A lower bound worked in full for the isocyanomethyl anion (H₂CNC⁻), (4e, 4o)

The model geometry is Cs, with these bond lengths in Å: C1–N 1.38; C2–N 1.18; C1–H1, C1–H2 1.09. Angles: C1–N–C2 180°, H1–C1–N 112°, H1–C1–H2 112°. H is the Coulomb Hamiltonian of 4 electrons in the 4 natural orbitals of a ¹A′ CASSCF/cc-pVDZ solution, with 9 inner orbitals (8 a′, 1 a″) kept full.

Orbitals (Cs labels; main atomic weights):
1 (a′): σ(C–H); H 1s 45%, C1 2p 32%
2 (a″): σ(C–H); C1 2p 50%, H 1s 48%
3 (a′): σ*(C–H); H 1s 49%, C1 2s 30%
4 (a″): σ*(C–H); H 1s 49%, C1 2p 42%

With E_pq = Σ_σ a†_pσ a_qσ, and leaving out the constant energy of the nuclei and inner orbitals, H = Σ h_pq E_pq + ½ Σ (pq|rs)(E_pq E_rs − δ_qr E_ps). The integrals below, rounded to whole millihartrees (mEh), define this finite model, whose lower bounds say nothing about the continuum. Those not related to them by permutation symmetry are zero.
h₁₁ = −1929, h₂₂ = −1701, h₃₃ = −1053, h₄₄ = −956, h₁₃ = 238, h₂₄ = −174
(11|11) = 576, (22|22) = 510, (33|33) = 583, (44|44) = 574, (11|22) = 511, (11|33) = 560, (11|44) = 516, (22|33) = 506, (22|44) = 516, (33|44) = 537
(12|12) = 135, (13|13) = 121, (14|14) = 46, (23|23) = 65, (24|24) = 114, (34|34) = 123
(11|13) = −94, (11|24) = 52, (12|14) = −19, (12|23) = 47, (12|34) = −118, (13|22) = −48, (13|24) = −94, (13|33) = −96, (13|44) = −77, (14|23) = −51, (14|34) = 24, (22|24) = 53, (23|34) = −50, (24|33) = 50, (24|44) = 91

Enclose its lowest singlet energy E by a trial state and a certificate short enough to check.

Energy bounds are rounded outwards (lower ones down, upper ones up), and floors on eigenvalues and the certificate's constant are rounded down. Gaps come from the printed energies.

The determinant Φ with occupations |2200⟩ has E₀ = 2h₁₁ + 2h₂₂ + (11|11) + (22|22) + 4(11|22) − 2(12|12) = −4400. These orthogonal functions have its spin:
E₃₁E₄₂Φ, with squared norm 4 and coupling to Φ 4(13|24) − 2(14|23) = −274
E₃₁²Φ/2, with coupling to Φ (13|13) = 121, lies −2h₁₁ + 2h₃₃ − (11|11) + (33|33) − 4(11|22) + 4(22|33) + 2(12|12) − 2(23|23) = 1879 above it
E₄₂²Φ/2, with coupling to Φ (24|24) = 114
E₃₂²Φ/2, with coupling to Φ (23|23) = 65
E₄₁²Φ/2, with coupling to Φ (14|14) = 46
On Φ and these, H − E₀ has the lower triangle [0; −274, 7830; 121, −140, 1879; 114, −140, 0, 1752; 65, 338, 135, 123, 1593; 46, 338, 123, 135, 0, 2006]. The coefficients 1, 0.04, −0.06, −0.06, −0.04, −0.02 give E ≤ −4400 − 26.63/1.0156 ≤ −4426.22. Full CI, which is numerically exact, gives E ≤ −4433.284, so the correlation energy E₀ − E is 33.284 mEh.

On 4 electrons, H is a sum over pairs of K = (h + h′)/3 + v, where h and h′ act on the pair's two electrons and v is their repulsion. A singlet has on average 3 singlet and 3 triplet pairs. Each costs at least K's lowest eigenvalue for its spin (the D condition). The normalized pair 11 has 2×(−1929)/3 + 576 = −710.0, and 12 has (−1929 − 1701)/3 + 511 ± 135. Here are K's blocks, as rounded lower triangles, each with a floor on its eigenvalues that was proved by exact elimination.
Singlet 11, 13, 22, 24, 33, 44: [−710.0; −20.7, −313.0; 135.0, 66.5, −624.0; −26.9, −169.0, −7.1, −255.7; 121.0, −23.6, 65.0, −70.7, −119.0; 46.0, 33.9, 114.0, 46.7, 123.0, −63.3] ≥ −822.7
Singlet 12, 14, 23, 34: [−564.0; −25.0, −399.7; 78.3, −212.0, −347.0; −145.0, 26.3, −58.0, −9.7] ≥ −627.3
Triplet 12, 14, 23, 34: [−834.0; 13.0, −491.7; 15.7, −24.0, −477.0; −43.0, −21.7, −42.0, −255.7] ≥ −838.1
Triplet 13, 24: [−555.0; −67.0, −483.7] ≥ −595.3
So E ≥ −3×822.7 − 3×838.1 = −4982.4, a gap of 1650% of the correlation energy.

Holes give the Q condition. The full shell has the Fock elements F₁₁ = −1929 + 576 + 2×511 − 135 + 2×560 − 121 + 2×516 − 46 = 1519, F₂₂ = −1701 + 510 + 2×511 − 135 + 2×506 − 65 + 2×516 − 114 = 1561, F₃₃ = −1053 + 583 + 2×560 − 121 + 2×506 − 65 + 2×537 − 123 = 2427, F₄₄ = −956 + 574 + 2×516 − 46 + 2×516 − 114 + 2×537 − 123 = 2473, F₁₃ = −273 and F₂₄ = 243, and the energy tr(h + F) = 2341. Its 4 holes have −F for h and the same repulsion, and form 3 singlet and 3 triplet pairs.
Singlet 11, 13, 22, 24, 33, 44: [−436.7; −4.2, −634.3; 135.0, 66.5, −530.7; −26.9, −169.0, −39.6, −714.7; 121.0, −7.1, 65.0, −70.7, −1035.0; 46.0, 33.9, 114.0, 14.1, 123.0, −1074.7] ≥ −1197.3
Singlet 12, 14, 23, 34: [−380.7; −48.0, −768.7; 90.0, −212.0, −758.3; −145.0, 38.0, −81.0, −973.3] ≥ −1025.8
Triplet 12, 14, 23, 34: [−650.7; −10.0, −860.7; 4.0, −24.0, −888.3; −43.0, −10.0, −19.0, −1219.3] ≥ −1224.1
Triplet 13, 24: [−876.3; −67.0, −942.7] ≥ −984.3
So E ≥ 2341 − 3×1197.3 − 3×1224.1 = −4923.2, a gap of 1472%.

Subtracting squares first does better. Let γ_pq = ⟨E_pq⟩ and Γ_pq,rs = Σ_στ ⟨a†_pσ a†_qτ a_sτ a_rσ⟩ = Γ_qp,sr = Γ_rs,pq in a real state, so that ⟨H⟩ = Σ h_pq γ_pq + ½ Σ (pr|qs) Γ_pq,rs. ‖B‖² is ⟨B†B⟩ summed over any spin components, P†_pq = a†_p↑a†_q↓ + a†_q↑a†_p↓ (one term if p = q), and σ_pq = a†_p σ a_q with Pauli's matrices.
s₁ = ‖E₁₂ − 0.91E₃₄ + 0.29E₂₃‖² = γ₂₂ + 0.0841γ₃₃ + 0.8281γ₄₄ + Γ₁₂,₂₁ + 0.0841Γ₂₃,₃₂ + 0.8281Γ₃₄,₄₃ + 0.58Γ₁₃,₂₂ − 1.82Γ₁₄,₂₃ − 0.5278Γ₂₄,₃₃
s₂ = ‖P†₂₂ + 0.65P†₁₁ + 0.09P†₃₃ + 0.08P†₄₄‖² = 1.437 − 0.4225γ₁₁ − γ₂₂ − 0.0081γ₃₃ − 0.0064γ₄₄ + 0.21125Γ₁₁,₁₁ + 0.5Γ₂₂,₂₂ + 0.00405Γ₃₃,₃₃ + 0.0032Γ₄₄,₄₄ + 0.65Γ₁₁,₂₂ + 0.0585Γ₁₁,₃₃ + 0.052Γ₁₁,₄₄ + 0.09Γ₂₂,₃₃ + 0.08Γ₂₂,₄₄ + 0.0072Γ₃₃,₄₄
s₃ = ‖P†₁₂ + 0.57P†₂₃ − 0.21P†₁₄ − 0.09P†₃₄‖² = 2.7542 − 1.0441γ₁₁ − 1.3249γ₂₂ − 0.333γ₃₃ − 0.0522γ₄₄ − 1.1778γ₁₃ + 0.5226γ₂₄ + Γ₁₂,₁₂ + Γ₁₂,₂₁ + 0.0441Γ₁₄,₁₄ + 0.0441Γ₁₄,₄₁ + 0.3249Γ₂₃,₂₃ + 0.3249Γ₂₃,₃₂ + 0.0081Γ₃₄,₃₄ + 0.0081Γ₃₄,₄₃ − 0.42Γ₁₂,₁₄ + 1.14Γ₁₂,₂₃ + 1.14Γ₁₂,₃₂ − 0.18Γ₁₂,₃₄ − 0.42Γ₁₂,₄₁ − 0.18Γ₁₂,₄₃ − 0.2394Γ₁₄,₂₃ − 0.2394Γ₁₄,₃₂ + 0.0378Γ₁₄,₃₄ + 0.0378Γ₁₄,₄₃ − 0.1026Γ₂₃,₃₄ − 0.1026Γ₂₃,₄₃
s₄ = ‖E₂₄ − 0.75E₁₃ + 0.12E₄₂ − 0.12E₃₁‖² = 0.0144γ₁₁ + 0.0144γ₂₂ + 0.5625γ₃₃ + γ₄₄ + 0.5769Γ₁₃,₃₁ + 1.0144Γ₂₄,₄₂ + 0.18Γ₁₁,₃₃ − 0.42Γ₁₂,₃₄ − 1.5288Γ₁₄,₃₂ + 0.24Γ₂₂,₄₄
s₅ = ‖P†₁₃ − 0.89P†₂₄ + 0.53P†₂₂‖² = 3.8651 − γ₁₁ − 1.073γ₂₂ − γ₃₃ − 0.7921γ₄₄ + 0.9434γ₂₄ + Γ₁₃,₁₃ + Γ₁₃,₃₁ + 0.14045Γ₂₂,₂₂ + 0.7921Γ₂₄,₂₄ + 0.7921Γ₂₄,₄₂ + 1.06Γ₁₃,₂₂ − 1.78Γ₁₃,₂₄ − 1.78Γ₁₃,₄₂ − 0.9434Γ₂₂,₂₄
s₆ = ‖E₁₄ + 0.64E₄₃ − 0.64E₂₁‖² = 0.4096γ₁₁ + 0.4096γ₃₃ + γ₄₄ + 0.4096Γ₁₂,₂₁ + Γ₁₄,₄₁ + 0.4096Γ₃₄,₄₃ − 1.28Γ₁₁,₂₄ + 1.28Γ₁₃,₄₄ − 0.8192Γ₁₄,₂₃
s₇ = ‖E₂₃ − 0.89E₁₄ + 0.06E₃₂ − 0.04E₄₁‖² = 0.0016γ₁₁ + 0.0036γ₂₂ + γ₃₃ + 0.7921γ₄₄ + 0.7937Γ₁₄,₄₁ + 1.0036Γ₂₃,₃₂ + 0.0712Γ₁₁,₄₄ − 0.1868Γ₁₂,₄₃ − 1.7848Γ₁₃,₄₂ + 0.12Γ₂₂,₃₃
s₈ = ‖σ₁₃ − 0.76σ₂₄ − 0.1σ₃₁ + 0.09σ₄₂‖² = 0.03γ₁₁ + 0.0243γ₂₂ + 3γ₃₃ + 1.7328γ₄₄ − 2.02Γ₁₃,₁₃ − 1.01Γ₁₃,₃₁ − 1.1714Γ₂₄,₂₄ − 0.5857Γ₂₄,₄₂ + 0.6Γ₁₁,₃₃ − 0.332Γ₁₂,₃₄ − 0.664Γ₁₂,₄₃ + 3.076Γ₁₄,₂₃ + 1.538Γ₁₄,₃₂ + 0.4104Γ₂₂,₄₄
s₉ = ‖σ₁₄ − 0.85σ₂₃ + 0.09σ₃₂ − 0.07σ₄₁‖² = 0.0147γ₁₁ + 0.0243γ₂₂ + 2.1675γ₃₃ + 3γ₄₄ − 2.0098Γ₁₄,₁₄ − 1.0049Γ₁₄,₄₁ − 1.4612Γ₂₃,₂₃ − 0.7306Γ₂₃,₃₂ + 0.42Γ₁₁,₄₄ − 0.598Γ₁₂,₃₄ − 0.299Γ₁₂,₄₃ + 3.4252Γ₁₃,₂₄ + 1.7126Γ₁₃,₄₂ + 0.459Γ₂₂,₃₃
s₁₀ = ‖E₁₃ − 0.21E₄₄ + 0.07E₃₁ − 0.07E₄₂‖² = 0.0049γ₁₁ + 0.0049γ₂₂ + γ₃₃ + 0.0441γ₄₄ + 0.0294γ₂₄ + 1.0049Γ₁₃,₃₁ + 0.0049Γ₂₄,₄₂ + 0.0441Γ₄₄,₄₄ + 0.14Γ₁₁,₃₃ − 0.14Γ₁₂,₃₄ − 0.0098Γ₁₄,₃₂ − 0.4494Γ₁₄,₃₄ + 0.0294Γ₂₄,₄₄

In ⟨H⟩ − 89.1s₁ − 205s₂ − 77s₃ − 255s₄ − 37.6s₅ − 26.2s₆ − 168s₇ − 47.3s₈ − 24s₉ − 118s₁₀, these coefficients change:
constant: −1.437×205 − 2.7542×77 − 3.8651×37.6 ≥ −651.99
γ₁₁: −1929 + 0.4225×205 + 1.0441×77 − 0.0144×255 + 37.6 − 0.4096×26.2 − 0.0016×168 − 0.03×47.3 − 0.0147×24 − 0.0049×118 ≈ −1741.41
γ₂₂: −1701 − 89.1 + 205 + 1.3249×77 − 0.0144×255 + 1.073×37.6 − 0.0036×168 − 0.0243×47.3 − 0.0243×24 − 0.0049×118 ≈ −1449.33
γ₃₃: −1053 − 0.0841×89.1 + 0.0081×205 + 0.333×77 − 0.5625×255 + 37.6 − 0.4096×26.2 − 168 − 3×47.3 − 2.1675×24 − 118 ≈ −1629.68
γ₄₄: −956 − 0.8281×89.1 + 0.0064×205 + 0.0522×77 − 255 + 0.7921×37.6 − 26.2 − 0.7921×168 − 1.7328×47.3 − 3×24 − 0.0441×118 ≈ −1568.11
γ₁₃: 476 + 1.1778×77 ≈ 566.69
γ₂₄: −348 − 0.5226×77 − 0.9434×37.6 − 0.0294×118 ≈ −427.18
Γ₁₁,₁₁: 288 − 0.21125×205 ≈ 244.69
Γ₁₂,₁₂: 511 − 77 = 434
Γ₁₂,₂₁: 135 − 89.1 − 77 − 0.4096×26.2 ≈ −41.83
Γ₁₃,₁₃: 560 − 37.6 + 2.02×47.3 ≈ 617.95
Γ₁₃,₃₁: 121 − 0.5769×255 − 37.6 + 1.01×47.3 − 1.0049×118 ≈ −134.51
Γ₁₄,₁₄: 516 − 0.0441×77 + 2.0098×24 ≈ 560.84
Γ₁₄,₄₁: 46 − 0.0441×77 − 26.2 − 0.7937×168 + 1.0049×24 ≈ −92.82
Γ₂₂,₂₂: 255 − 0.5×205 − 0.14045×37.6 ≈ 147.22
Γ₂₃,₂₃: 506 − 0.3249×77 + 1.4612×24 ≈ 516.05
Γ₂₃,₃₂: 65 − 0.0841×89.1 − 0.3249×77 − 1.0036×168 + 0.7306×24 ≈ −118.58
Γ₂₄,₂₄: 516 − 0.7921×37.6 + 1.1714×47.3 ≈ 541.62
Γ₂₄,₄₂: 114 − 1.0144×255 − 0.7921×37.6 + 0.5857×47.3 − 0.0049×118 ≈ −147.33
Γ₃₃,₃₃: 291.5 − 0.00405×205 ≈ 290.67
Γ₃₄,₃₄: 537 − 0.0081×77 ≈ 536.38
Γ₃₄,₄₃: 123 − 0.8281×89.1 − 0.0081×77 − 0.4096×26.2 ≈ 37.86
Γ₄₄,₄₄: 287 − 0.0032×205 − 0.0441×118 ≈ 281.14
Γ₁₁,₂₂: 135 − 0.65×205 = 1.75
Γ₁₁,₂₄: −38 + 1.28×26.2 ≈ −4.46
Γ₁₁,₃₃: 121 − 0.0585×205 − 0.18×255 − 0.6×47.3 − 0.14×118 ≈ 18.21
Γ₁₁,₄₄: 46 − 0.052×205 − 0.0712×168 − 0.42×24 ≈ 13.3
Γ₁₂,₁₄: 104 + 0.42×77 = 136.34
Γ₁₂,₂₃: 94 − 1.14×77 = 6.22
Γ₁₂,₃₂: −96 − 1.14×77 = −183.78
Γ₁₂,₃₄: −188 + 0.18×77 + 0.42×255 + 0.332×47.3 + 0.598×24 + 0.14×118 ≈ −20.46
Γ₁₂,₄₁: −38 + 0.42×77 = −5.66
Γ₁₂,₄₃: −102 + 0.18×77 + 0.1868×168 + 0.664×47.3 + 0.299×24 ≈ −18.17
Γ₁₃,₂₂: 94 − 0.58×89.1 − 1.06×37.6 ≈ 2.47
Γ₁₃,₂₄: −236 + 1.78×37.6 − 3.4252×24 ≈ −251.28
Γ₁₃,₄₂: −102 + 1.78×37.6 + 1.7848×168 − 1.7126×24 ≈ 223.67
Γ₁₃,₄₄: 48 − 1.28×26.2 ≈ 14.46
Γ₁₄,₂₃: −236 + 1.82×89.1 + 0.2394×77 + 0.8192×26.2 − 3.076×47.3 ≈ −179.44
Γ₁₄,₃₂: −188 + 0.2394×77 + 1.5288×255 − 1.538×47.3 + 0.0098×118 ≈ 148.69
Γ₁₄,₃₄: −154 − 0.0378×77 + 0.4494×118 ≈ −103.88
Γ₁₄,₄₃: 48 − 0.0378×77 ≈ 45.09
Γ₂₂,₂₄: 106 + 0.9434×37.6 ≈ 141.47
Γ₂₂,₃₃: 65 − 0.09×205 − 0.12×168 − 0.459×24 ≈ 15.37
Γ₂₂,₄₄: 114 − 0.08×205 − 0.24×255 − 0.4104×47.3 ≈ 16.99
Γ₂₃,₃₄: −100 + 0.1026×77 ≈ −92.1
Γ₂₃,₄₃: 100 + 0.1026×77 ≈ 107.9
Γ₂₄,₃₃: −100 + 0.5278×89.1 ≈ −52.97
Γ₂₄,₄₄: 182 − 0.0294×118 ≈ 178.53
Γ₃₃,₄₄: 123 − 0.0072×205 ≈ 121.52
Sharing each, unrounded, among its equal moments gives new integrals, and a new K.
Singlet 11, 13, 22, 24, 33, 44: [−671.56; 0.63, −640.27; 1.75, 1.74, −671.78; −3.16, −13.80, −0.65, −611.52; 18.21, −2.19, 15.37, −37.46, −505.11; 13.30, 10.23, 16.99, 25.55, 121.52, −483.12] ≥ −673.68
Singlet 12, 14, 23, 34: [−671.41; −5.86, −635.15; 5.67, −15.37, −628.86; −19.32, 65.05, −63.30, −491.69] ≥ −673.66
Triplet 12, 14, 23, 34: [−587.75; −0.20, −449.51; 0.55, −164.06, −391.70; −1.15, 19.96, −28.80, −567.41] ≥ −587.83
Triplet 13, 24: [−371.24; −237.47, −316.86] ≥ −583.08
So E ≥ −651.99 − 3×673.68 − 3×587.83 = −4436.52, a gap of 9.7%, and with the short trial state −4436.52 ≤ E ≤ −4426.22.

What each square buys, with the weights optimized afresh each time:
square | E ≥ with those up to it | E ≥ with all but it
s₁ | −4746 | −4531.6
s₂ | −4620.4 | −4700
s₃ | −4487.7 | −4515.8
s₄ | −4462.5 | −4467.0
s₅ | −4456.9 | −4447.2
s₆ | −4450.6 | −4445.3
s₇ | −4447.1 | −4442.2
s₈ | −4440.8 | −4446.0
s₉ | −4439.0 | −4440.4
s₁₀ | −4436.4 | −4439.0

A semidefinite program over all squares of aa, a†a† and a†a (DQG) certifies −4433.980 (a gap of 2.1%, in 0.03 s). Adding T1 and T2′, the sums of two squares of cubic operators whose three-electron terms cancel, gives −4433.287 (a gap of 0.0090%, in 0.07 s).